Two electrons on a ring with a lattice of two wells

Two electrons (ħ = m = 1) move in the continuum on a ring of circumference 12, with −6 ≤ x ≤ 6, in the potential v(x) = −0.5 cos(πx/3). They have the softened Coulomb repulsion w(r) = 1/√(r² + 1) along the chord r = (12/π)|sin(πΔx/12)|. E is the lowest singlet without flux. What does a flux Φ of half a quantum do?

Bounds, including those on w and one-electron levels, are rounded outwards (lower ones down, upper ones up). Tabulated gaps come from the printed numbers.

The lowest one-electron levels are:
Φ | orbital | free wavenumber | energy to first order in v | certified at least
0 | 1 | 0 | 0 + 0 | −0.179
0 | 2, 3 | ±(1/6)π | 0.137 + 0 ± 0.250 | −0.159, 0.317
0 | 4, 5 | ±(1/3)π | 0.548 + 0 ± 0 | 0.510, 0.688
½ | 1, 2 | ±(1/12)π | 0.034 + 0 ± 0 | −0.169, −0.169
Dropping w gives E ≥ −2 × 0.179 = −0.358, and w ≥ w(12/π) ≥ 0.253 raises that to −0.105.

A preliminary trial state gives E ≤ −0.06. Bazley's inequality w ≥ P[P(w + c)⁻¹P]⁻¹P − c holds for any projection P and shift c > 0. If P keeps the orbital products with energy under the cutoff −0.06 + c, all others stay at or above −0.06, and a finite matrix gives the bound. For the orbitals (1,1) alone, ⟨w⟩ ≈ 0.495 would become 1/1.641 − 0.2 ≈ 0.409 at c = 0.2. The cutoff 0.14 keeps (1,1), (1,2), (1,3) and (2,2), where 1/(w + 0.2) ≈ [[1.641, 0, 0, −0.499], [0, 1.135, 0, 0], [0, 0, 1.581, 0], [−0.499, 0, 0, 1.627]]. From unrounded entries and orbital energies, H becomes [[0.115, 0, 0, 0.206], [0, 0.344, 0, 0], [0, 0, 0.571, 0], [0.206, 0, 0, 0.161]], which gives −0.070. The final trial state's main configurations in the first eight orbitals have these uncertified weights.
orbitals | energy | in that matrix's lowest state | in the final trial state
(1,1) | −2 × 0.179 = −0.358 | 0.5554 | 0.5547
(2,2) | −2 × 0.159 = −0.318 | 0.4446 | 0.4445
(1,5) | −0.179 + 0.688 = 0.509 | left out | 0.0004
(3,3) | 2 × 0.317 = 0.634 | left out | 0.0004
all others | – | under 0.0005 | under 0.0005

Rayleigh–Ritz gives upper bounds, and gaps are relative to w's effect, 0.289.
c | cutoff | states | lower | upper | gap | time
0.2 | 0.14 | 4 | −0.0694 | −0.0677 | 0.59% | 40 ms
1 | 0.94 | 11 | −0.068649 | −0.068561 | 0.030% | 40 ms
3 | 2.94 | 38 | −0.0686404 | −0.0686397 | 0.00024% | 40 ms
At the fixed cutoff 0.94, c = 0.05 gives −0.0688096, c = 0.5 gives −0.0686929, c = 1 gives −0.0686490 and c = 1.1 gives only the omitted states' 0.94 − 1.1 = −0.16. Altogether −0.0686404 ≤ E ≤ −0.0686397. Even without w, the enclosures of the orbital energies would leave a gap of 4.8×10⁻⁷.

The same method encloses the other states.
state | bound without w | main orbitals and weight | lower | upper | minus E
lowest triplet at Φ = 0 | −0.338 | (1,2), over 99% | −0.0674231 | −0.0674219 | [0.0012166, 0.0012185]
lowest singlet at Φ = ½ | −0.338 | degenerate | −0.0677088 | −0.0677081 | [0.0009309, 0.0009323]
lowest triplet at Φ = ½ | −0.338 | degenerate | −0.0681420 | −0.0681405 | [0.0004977, 0.0004999]
The flux raises the ground state by between 0.0004977 and 0.0004999. The ground state is a singlet at Φ = 0 and a triplet at Φ = ½.

Other repulsions give:
w | ground state at Φ = 0 | at Φ = ½ | shift
0.1/√(r² + 1) | singlet [−0.31779, −0.31778] | triplet [−0.31084, −0.31083] | [0.00694, 0.00696]
0.25/√(r² + 1) | singlet [−0.27323, −0.27322] | triplet [−0.27028, −0.27027] | [0.00294, 0.00296]
0.5/√(r² + 1) | singlet [−0.20411, −0.20410] | triplet [−0.20280, −0.20279] | [0.00130, 0.00132]
1.5/√(r² + 1) | singlet [0.06589, 0.06590] | triplet [0.06614, 0.06615] | [0.00024, 0.00026]